Free energy of a spin-1 Heisenberg cluster of seven sites

Quantum spins a, b, c, d, e, f, g of size 1 have H = ΣJ S·S′ = a·b + a·c + a·d + a·e + a·f + a·g + b·c + b·d + c·d. With ħ and Boltzmann's constant 1, bound F = −T ln Z at T = 2.

Bounds are rounded outwards (lower ones down, upper ones up), and the gaps between them come from the printed numbers.

There are 3⁷ = 2187 states. With X = S(S + 1) = 2, the means mₙ of Hⁿ over them are m₁ = 0, m₂ = ΣJ²XX′/3 = (9×2²)/3 = 12 and, with four triangles, abc, abd, acd and bcd, m₃ = (2/3)ΣΠ(JX) − ΣJ³XX′/6 = (2/3)(4×8) − 36/6 = 46/3. Exact integer traces give the next ones as 1160/3, 3590/3, 160168/9, 746578/9.

Adding angular momenta, a·(b + c + d + e + f + g) ≥ −7 and (b·c + b·d + c·d) ≥ −3, so H ≥ −10. Parallel spins give the ceiling 9.

Z/2187 is the mean over the spectrum of φ(x) = exp(−(1/2)x), whose derivatives alternate in sign. A Gauss, Radau or Lobatto rule replaces the spectrum by a few weighted nodes with the same first K moments. It fixes none, one or both of those two ends as nodes, and the others are the roots of an orthogonal polynomial. By Hermite's remainder it overestimates Z if it has a node at −10, and otherwise underestimates it.
K = 2: Radau gives (3/28) φ(−10) + (25/28) φ(6/5) ≈ 15.901 + 0.490, so F ≥ −20.975.
   Radau gives (27/31) φ(−4/3) + (4/31) φ(9) ≈ 1.6964 + 0.0014, so F ≤ −16.439.
K = 3: Lobatto gives 0.04825 φ(−10) + 0.8645 φ(−41/117) + 0.08727 φ(9) ≈ 7.161 + 1.030 + 0.001, so F ≥ −19.587.
   Gauss, from the roots of 18x² − 23x − 216, gives 0.59069 φ(−2.8836) + 0.40931 φ(4.1614) ≈ 2.498 + 0.051, so F ≤ −17.251.
K = 4: Radau, from the roots of 2721x² − 8496x − 26629, gives 0.018228 φ(−10) + 0.6840 φ(−1.935) + 0.2978 φ(5.057) ≈ 2.705 + 1.800 + 0.024, so F ≥ −18.402.
   Radau, from the roots of 3105x² + 5067x − 25214, gives 0.4136 φ(−3.780) + 0.5421 φ(2.148) + 0.04430 φ(9) ≈ 2.738 + 0.185 + 0.0005, so F ≤ −17.526.
K = 5: Lobatto, from the roots of 29327x² − 1503x − 255446, gives 0.008536 φ(−10) + 0.5212 φ(−2.926) + 0.4354 φ(2.977) + 0.03489 φ(9) ≈ 1.267 + 2.251 + 0.098 + 0.0004, so F ≥ −17.952.
   Gauss, from the roots of x³ − 2.3248x² − 29.252x + 12.564, gives 0.2631 φ(−4.611) + 0.5885 φ(0.4181) + 0.1484 φ(6.517) ≈ 2.639 + 0.477 + 0.006, so F ≤ −17.657.
K = 6: Radau, from the roots of x³ − 4.2229x² − 23.325x + 31.140, gives 0.0036286 φ(−10) + 0.35570 φ(−3.8737) + 0.52442 φ(1.159) + 0.11625 φ(6.938) ≈ 0.539 + 2.467 + 0.294 + 0.004, so F ≥ −17.771.
   Radau, from the roots of x³ + 1.1386x² − 23.600x − 15.561, gives 0.18245 φ(−5.1406) + 0.5590 φ(−0.6506) + 0.2359 φ(4.653) + 0.02265 φ(9) ≈ 2.385 + 0.774 + 0.023 + 0.0003, so F ≤ −17.695.

Twenty traces took 4 s. Gaps are relative to −T ln 2187 − F, which is 2.33 at the last row's midpoint, and K = 11 is skipped.
K | F ≥ | F ≤ | gap
6 | −17.771 | −17.695 | 3.3%
7 | −17.729 | −17.709 | 0.86%
8 | −17.7161 | −17.7121 | 0.17%
9 | −17.71353 | −17.71279 | 0.032%
10 | −17.71310 | −17.71295 | 0.0064%
12 | −17.7129861 | −17.7129826 | 0.00015%
13 | −17.71298376 | −17.71298331 | 1.9×10⁻⁵%
For the lower bound at K = 6, the bond-by-bond floor −18 gives −18.070, and the floor −7.01 from a certified diagonalization gives −17.730.

The susceptibility has χT = tr M²e^(−H/T)/Z, with M = ΣSᶻ. The same rules bound that trace, on the spectrum weighted by M², and it is divided by the opposite bound on Z. The mean of M² over all states is ΣX/3 = 14/3, that of M²H is (2/9)ΣJXX′ = 8, and higher powers of H give 724/9, 3284/9, 93556/27, 193412/9. With K = 12:
T | F ≥ | F ≤ | χT ≥ | χT ≤
8 | −62.230 | −62.229 | 3.850 | 3.851
4 | −32.089 | −32.088 | 3.352 | 3.353
2 | −17.713 | −17.712 | 2.953 | 2.954
1 | −11.359 | −11.356 | 3.01 | 3.04
1/2 | −9.06 | −8.79 | 1.99 | 6.31